Borromean windows of AAAAB and its parts, in soft-core wells

Particles move in the three-dimensional continuum at zero total momentum, with H = Σkᵢpᵢ² + gΣxᵢⱼ v(rᵢⱼ), p = −i∇ and v(r) = 4 exp(−(r/0.3)²) − exp(−r²). Here k = ħ²/2m is 1 for A and 1/5 for B, and x is 1.3 for AA and 1 for AB. Like particles are bosons. For AAA, AAB, AAAA, AAAB and AAAAB, numbered as written, bound the critical g above which H has negative spectrum. Which can be bound while none of their parts is?

Bounds are rounded outwards (lower ones down, upper ones up), which can only narrow a proved window. The table's ratios come from the printed bounds, and are also rounded outwards.

Counting nodes at zero energy shows that p² + gv first binds at g₀ ∈ [3.2572, 3.2573]. So a pair binds at g₀(kᵢ + kⱼ)/x, which is in [5.011, 5.012] for AA and [3.908, 3.909] for AB.
If the kinetic energy T is at least Σaᵢⱼpᵢⱼ², with each pᵢⱼ conjugate to rᵢⱼ, then H ≥ 0 for g ≤ g₀ min(a/x). The naive shares (kᵢ + kⱼ)/(number of bodies − 1) drop each pair's overall motion, and Hall and Post's (kᵢ + kⱼ)(mᵢ + mⱼ)/Σm do not. Better still, take a simplex with squared edges Dᵢⱼ, put (Dⱼₗ − Dᵢₗ)/2Dᵢⱼ of each spectator's pₗ into pᵢⱼ, match T whenever pᵢ = −pⱼ and the rest vanish, and tune D until a is nearly proportional to x. Shares and their equations are exact rationals, used unrounded, and decimals of a/x are rounded down. In the other direction, a trial state has negative energy above g = ⟨T⟩/⟨−Σxv⟩.

AAA. For AA, the naive a/x = 10/13 gives 2.505, and Hall and Post's 40/39 gives 3.340.

AAB. For AA and AB, the naive a/x = (10/13, 3/5) gives 1.954, and Hall and Post's (0.4395, 36/35) gives only 1.431. Edges D₁₂ = 36 and D₁₃ = 25 give p₁₂ = (p₁ − p₂)/2 and p₁₃ = (p₁ − p₃)/2 − (11/50)p₂. Matching needs
a₁₂ + (648/625) a₁₃ = 2
(1/4) a₁₂ + (674/625) a₁₃ = 6/5
so T = (713/640) p₁₂² + (875/1024) (p₁₃² + p₂₃²). Now a/x ≥ (0.8569, 0.8544), and nothing binds up to 2.782.

AAAA. For AA, the naive a/x = 20/39 gives 1.670, and Hall and Post's 10/13 gives 2.505.

AAAB. For AA and AB, the naive a/x = (20/39, 2/5) gives 1.302, and Hall and Post's (5/13, 9/10) gives only 1.252. Edges D₁₂ = 29 and D₁₄ = 20 give p₁₂ = (p₁ − p₂)/2 and p₁₄ = (p₁ − p₄)/2 − (9/40)(p₂ + p₃). Matching needs
(3/2) a₁₂ + 1.0513 a₁₄ ≈ 2
(1/2) a₁₂ + 1.1513 a₁₄ ≈ 1.2
so T ≈ 0.8666 (p₁₂² + p₁₃² + p₂₃²) + 0.6660 (p₁₄² + p₂₄² + p₃₄²). Now a/x ≥ (0.6666, 0.6659), and nothing binds up to 2.168.

AAAAB. For AA and AB, the naive a/x = (5/13, 3/10) gives 0.977, and Hall and Post's (0.3418, 4/5) gives 1.113. Edges D₁₂ = 35 and D₁₅ = 24 give p₁₂ = (p₁ − p₂)/2 and p₁₅ = (p₁ − p₅)/2 − (11/48)(p₂ + p₃ + p₄). Matching needs
2 a₁₂ + 1.0634 a₁₅ ≈ 2
(3/4) a₁₂ + 1.2201 a₁₅ ≈ 1.2
so T ≈ 0.7087 (p₁₂² + p₁₃² + p₁₄² + p₂₃² + p₂₄² + p₃₄²) + 0.5479 (p₁₅² + p₂₅² + p₃₅² + p₄₅²). Now a/x ≥ (0.5451, 0.5479), and nothing binds up to 1.775.

Sums of correlated Gaussians (their number and time in brackets) give upper bounds. The last column is the critical g relative to the g at which one of the cluster's pairs first binds, so it is at most 1.
cluster | critical g ≥ | ≤, small basis | ≤, large basis | ratio
AAA | 3.340 | 3.996 (8, 0.4 s) | 3.982 (32, 3.7 s) | [0.666, 0.795]
AAB | 2.782 | 3.353 (8, 0.2 s) | 3.319 (32, 1.5 s) | [0.711, 0.850]
AAAA | 2.505 | 3.178 (6, 1.3 s) | 3.167 (28, 23 s) | [0.499, 0.633]
AAAB | 2.168 | 2.776 (6, 0.4 s) | 2.744 (28, 4.7 s) | [0.554, 0.703]
AAAAB | 1.775 | 2.336 (6, 2.1 s) | 2.316 (28, 53 s) | [0.454, 0.593]
AAA is bound with no bound part for 3.982 < g ≤ 5.011. AAB is bound with no bound part for 3.319 < g ≤ 3.908. AAAA is bound with no bound part for 3.167 < g ≤ 3.340. AAAB is bound with no bound part for 2.744 < g ≤ 2.782. AAAAB has negative spectrum before any pair does, but AAAB is only excluded up to 2.168, so which of them binds first is undecided.